Temple and Schur bounds for Cr₄ as a cubane

All 4 sites are Cr³⁺ (s = 3/2). H = Σ J Sᵢ·Sⱼ over 6 bonds (model values, cm⁻¹):
J = 18 on 2–3
J = 16 on 1–3, 1–4, 2–4, 3–4
J = 11 on 1–2
Bound E(S), the lowest energy of total spin S, and find the ground state's spin.

Bounds are rounded outwards (lower ones down, upper ones up), and the terms of Schur's sum are rounded up. Errors and differences come from the printed numbers.

With S(…) summing spins, H is H₀ = 11 S₁·S₂ + 16 S(1,2)·S₄ + 16 S(1,2,4)·S₃ plus V = 2 S₂·S₃. If S(1,2) and S(1,2,4) have spins a and b, H₀ has Kambe's levels ε = −2.5 a(a+1) + 8 S(S+1) − 101.25. Also 2 S₂·S₃ ≥ −2×(3/2)×(3/2 + 1) = −7.5.

By Weyl, a sector's nth level is at least its nth ε − 7.5; ρ is this bound for n = 2. Its first Kambe state has ⟨H⟩ = η ≥ E, where each bond of V adds J × projection factors × the dot product of the groups it joins. V's squared elements w to other states follow from 6j symbols, and only nonzero ones are listed. Temple gives E ≥ η − Σw/(ρ − η) if η < ρ. The Schur complement gives E ≥ L if L < ρ and Σ w/(ε − 7.5 − L) ≤ η − L.

S = 0, 4 multiplets: (a, b) = (3, 3/2) at ε = −131.25, (2, 3/2) at −116.25, (1, 3/2) at −106.25, (0, 3/2) at −101.25.
  η = −131.25 + 2×(4/5)×(−15/4) = −137.25, and ρ = −123.75.
  To (2, 3/2) at −116.25: w = 2²×63/80 = 3.15
  Temple: E ≥ −137.25 − 3.15/13.5 ≥ −137.484.
  Schur: L = −137.48 works, as 3.15/13.73 ≤ 0.2295 ≤ 0.23.

S = 1, 9 multiplets: (a, b) = (3, 3/2) at ε = −115.25, (3, 5/2) at −115.25, (2, 1/2) at −100.25, (2, 3/2) at −100.25, …
  η = −115.25 + 2×(4/5)×(−11/4) = −119.65. The lowest ε is degenerate, so Weyl's E ≥ −122.75 stands.

Diagonalization certifies −137.426444 ≤ E(0) ≤ −137.426443. Errors from that upper end, relative to η − E ≈ −137.25 + 137.426443 = 0.176443, with Schur and Ritz keeping the lowest Kambe states exactly:
  Weyl: ≥ −138.75 (750%)
  Temple: ≥ −137.484 (33%)
  1 state: ≥ −137.48 (30%), ≤ −137.25 (100%)
  2 states: ≥ −137.42725 (0.46%), ≤ −137.4233 (1.8%)
  3 states: ≥ −137.426458 (<0.01%), ≤ −137.426388 (0.031%)
Second-order perturbation theory, −137.25 − 3.15/15 ≈ −137.460, is too low by 19% of η − E.

For other spins Weyl gives E(2) ≥ −90.75 from (3, 3/2), E(3) ≥ −42.75 from (3, 3/2), E(4) ≥ 21.25 from (3, 5/2), and no less for the rest. So S = 0 is lowest, by between −122.75 + 137.426443 = 14.676443 and −119.65 + 137.426444 = 17.776444 cm⁻¹.